Sharing out the kinetic energy in H₆⁵⁺ as a piece of the simple cubic lattice

Nuclei 1–6, each of charge 1, are fixed at (0,0,0), (0,0,1), (0,1,0), (1,0,0), (1,1,0) and (1,1,1). An electron in ℝ³, at distances r₁, …, r₆ from them, has H = −½Δ − 1/r₁ − … − 1/r₆ in atomic units. How well do fragments of fewer than 6 nuclei bound its ground energy E from below?

Bounds are rounded outwards (lower ones down, upper ones up). Gaps, and the percentages of them closed, come from the printed bounds.

The point group C₂v makes the sites within {1,5}, {2,6} and {3,4} equivalent. The distances are
site | to 1 | to 2 | to 3 | to 4 | to 5 | to 6
1 | 0 | 1 | 1 | 1 | 1.41 | 1.73
2 | 1 | 0 | 1.41 | 1.41 | 1.73 | 1.41
3 | 1 | 1.41 | 0 | 1.41 | 1 | 1.41

If H is an average of Hamiltonians with charges on fewer sites, E is at least the average of their ground energies, since H's ground state is a trial state for each of these fragments. If each fragment's weight is shared among its images under C₂v, it's enough to match the total charges 2 on {1,5}, 2 on {2,6} and 2 on {3,4}. Single atoms do best with charge 6 each and the weights 1/3, 1/3 and 1/3, which gives E ≥ −18. For more sites, a search with linear programs picks weights, and charges in steps of 0.5. Beyond pairs it skips some sets of sites, favouring the most spread out. Pairs are certified in spheroidal coordinates, larger fragments by Birman–Schwinger.

With nearest-neighbour pairs:
−½Δ − 2/r₁ − 4/r₂ (sites 1 apart) ≥ −10.049, weight 1/2
−½Δ − 2/r₁ − 4/r₃ (sites 1 apart) ≥ −10.049, weight 1/2
The charges add up: (1/2)(2) + (1/2)(2) = 2 on {1,5}; (1/2)(4) = 2 on {2,6}; (1/2)(4) = 2 on {3,4}. So E ≥ −(1/2)(10.049) − (1/2)(10.049) ≥ −10.049.

With all pairs:
−½Δ − 3/r₁ − 3/r₆ (sites 1.73 apart) ≥ −6.425, weight 2/3
−½Δ − 3/r₃ − 3/r₄ (sites 1.41 apart) ≥ −6.981, weight 1/3
The charges add up: (2/3)(3) = 2 on {1,5}; (2/3)(3) = 2 on {2,6}; (1/3)(6) = 2 on {3,4}. So E ≥ −(2/3)(6.425) − (1/3)(6.981) ≥ −6.611.

With triples:
−½Δ − 1.5/r₁ − 1.5/r₂ − 2/r₅ (sites 1, 1.41, 1.73 apart) ≥ −4.391, weight 4/25
−½Δ − 2/r₁ − 2/r₂ − 2.5/r₅ ≥ −6.308, weight 8/25
−½Δ − 2/r₂ − 2/r₃ − 2/r₄ (sites 1.41, 1.41, 1.41 apart) ≥ −5.508, weight 12/25
−½Δ − 2/r₂ − 2/r₃ − 2/r₆ (sites 1.41, 1.41, 1.41 apart) ≥ −5.508, weight 1/25
The charges add up: (4/25)(3.5) + (8/25)(4.5) = 2 on {1,5}; (4/25)(1.5) + (8/25)(2) + (12/25)(2) + (1/25)(4) = 2 on {2,6}; (12/25)(4) + (1/25)(2) = 2 on {3,4}. So E ≥ −(4/25)(4.391) − (8/25)(6.308) − (12/25)(5.508) − (1/25)(5.508) ≥ −5.586.

With quadruples:
−½Δ − 1.5/r₁ − 1/r₂ − 1.5/r₅ − 1/r₆ (sites 1, 1.41, 1.73, 1.73, 1.41, 1 apart) ≥ −4.138, weight 1/3
−½Δ − 1.5/r₁ − 1.5/r₃ − 1.5/r₄ − 2/r₆ (sites 1, 1, 1.73, 1.41, 1.41, 1.41 apart) ≥ −5.854, weight 2/3
The charges add up: (1/3)(3) + (2/3)(1.5) = 2 on {1,5}; (1/3)(2) + (2/3)(2) = 2 on {2,6}; (2/3)(3) = 2 on {3,4}. So E ≥ −(1/3)(4.138) − (2/3)(5.854) ≥ −5.282.

All 6 nuclei together, with 12 Sturmian shells each, give −5.0865 ≤ E ≤ −5.0836 in 2.0 s. Gaps are measured from −5.0836.
fragments | site sets tried | lower | gap/(−E) | previous gap closed | added time
atoms | 3 | −18 | 254% | – | –
nearest-neighbour pairs | 2 | −10.049 | 98% | 62% | 0.3 s
all pairs | 7 | −6.611 | 30% | 69% | 0.3 s
triples | 7 | −5.586 | 9.9% | 67% | 8.9 s
quadruples | 7 | −5.282 | 3.9% | 61% | 14 s

By weight, the chosen pairs are 1.62 apart, against 1.29 over all 15 pairs. Searching again without one pair and its equivalents takes −6.611 to −6.981 for {1,6} and −6.981 for {3,4}. The pair bound lets each fragment choose its own state, with these uncertified moments:
state | ⟨−½Δ⟩ | ⟨1/r⟩ at 1,5 | ⟨1/r⟩ at 2,6 | ⟨1/r⟩ at 3,4
{1,6}, charges 3, 3 | 4.00 | 1.74 | 1.74 | –
{3,4}, charges 3, 3 | 3.93 | – | – | 1.82
all 6 | 1.4 | 1.17 | 0.928 | 1.14
On average they pay 3.98 of kinetic energy for 10.6 of attraction, where the real state pays 1.4 for 6.5.

The nuclei repel by at least 12.10, so the −10.049 from nearest-neighbour pairs, unlike the atoms' bound, puts this geometry above −0.5, the energy of hydrogen and 5 distant bare nuclei.